Saturation field of competing exchange on the frustrated bilayer J₁–J₂ square lattice, J = (0.4, 1, 1, 0.4, −3)

Spins 1/2 sit on the infinite frustrated bilayer J₁–J₂ square lattice. Its 2D cell has two sites (A1, A2), and A1(1,0) is A1 shifted by (1,0) cells. Each cell's 17 bonds form five symmetry classes:
class 1, J₁ = 0.4: A1–A1(1,0), A1–A1(0,1), A2–A2(1,0), A2–A2(0,1) (in a layer, making separate nets)
class 2, J₂ = 1: A1–A1(1,1), A1–A1(1,−1), A2–A2(1,1), A2–A2(1,−1) (in a layer, making separate nets)
class 3, J₃ = 1: A1–A2 (rungs, making dimers)
class 4, J₄ = 0.4: A1–A2(1,0), A1–A2(−1,0), A1–A2(0,1), A1–A2(0,−1) (diagonals between the layers, making separate nets)
class 5, J₅ = −3: A1–A2(1,1), A1–A2(1,−1), A1–A2(−1,1), A1–A2(−1,−1) (diagonals between the layers, making separate nets)
H = Σ J Sᵢ·Sⱼ − h Σ Sᶻᵢ counts each bond once, with ħ = 1. Bound h*, the least h at which the fully polarized state is a ground state.

Bounds are rounded outwards (lower ones down, upper ones up), and a tiny safety margin can shift even round values. Gaps come from the printed bounds.

Let p₁, p₂, p₃, p₄, p₅ average the singlet projector Π = 1/4 − S·S by class, and n average ν = 1/2 − Sᶻ. A cell's energy exceeds the polarized state's by −1.6 p₁ − 4p₂ − p₃ − 1.6 p₄ + 12p₅ + 2hn. Since 0 ≤ Πᵢⱼ ≤ νᵢ + νⱼ, and the antiferromagnetic couplings sum to 8.2 at A1, h* ≤ 8.2.

Give a magnon, or one flipped spin, the amplitudes u = 1, −1 on A1, A2, changing sign with each step along the second axis. A bond's Π is then (Δu)²/2, and by class Σ(Δu)² is 2 × 2² = 8, 4 × 2² = 16, 4, 2 × 2² = 8 and 0. So h* ≥ (0.4 × 8 + 16 + 4 + 0.4 × 8)/(2 × 2) = 33/5 = 6.6.

A search for compact bound states of two, three or four magnons found none that beats one magnon.

Spread the coefficients of −1.6 p₁ − 4p₂ − p₃ − 1.6 p₄ + 12p₅ + 2hn over a cluster to make an operator W, perhaps with added terms whose weights cancel over equivalent places. If W ≥ 0, then summing its symmetry copies shows that no state lies below the polarized one, so h* ≤ h. Here is one of 12 clusters tried with tuned weights, the best trade-off of bound and simplicity in its size range:
I, a tetrahedron with two of its 26 neighbours: A1, A2, A1(0,−1), A2(1,0), A1(−1,0), A2(0,1)
The table has the best h at which a search by Newton's method certified each, to 0.001, with the number of free weights in brackets.
cluster | sites | equal weights | tuned weights | added pair terms | added three-site terms | gap relative to 6.600 | seconds
I | 6 | 7.201 | 6.601 (1) | none free | none free | 0.015% | 0.9

At h = 6.61, number the sites of I from 1 to 6 and share out these weights evenly:
Π, class 1, total −1.6: −1.6 over 1–3, 1–5, 2–4, 2–6
Π, class 2, total −4: −4 over 3–5, 4–6
Π, class 3, total −1: −1 over 1–2
Π, class 4, total −1.6: −1.6 over 1–4, 1–6, 2–3, 2–5
Π, class 5, total 12: 12 over 3–4, 5–6
ν, total 13.22: 3.61 over 1, 2; 9.61 over 3, 4, 5, 6
With 1 to 6 flipped spins, W's lowest levels are 0.0025, 0.41, 1.6, 4.4, 8.4, 13. Interval Cholesky factorization proves W ≥ 0.0024 outside the polarized state, where it vanishes, so h* ≤ 6.61. The table's 6.601 comes from a separate certificate at that h, with the weights tuned to seven decimals.

The best upper bound is the table's entry for I with tuned weights, whose certificate isn't printed. So 6.600 ≤ h* ≤ 6.601. The two sides are only 0.001 apart.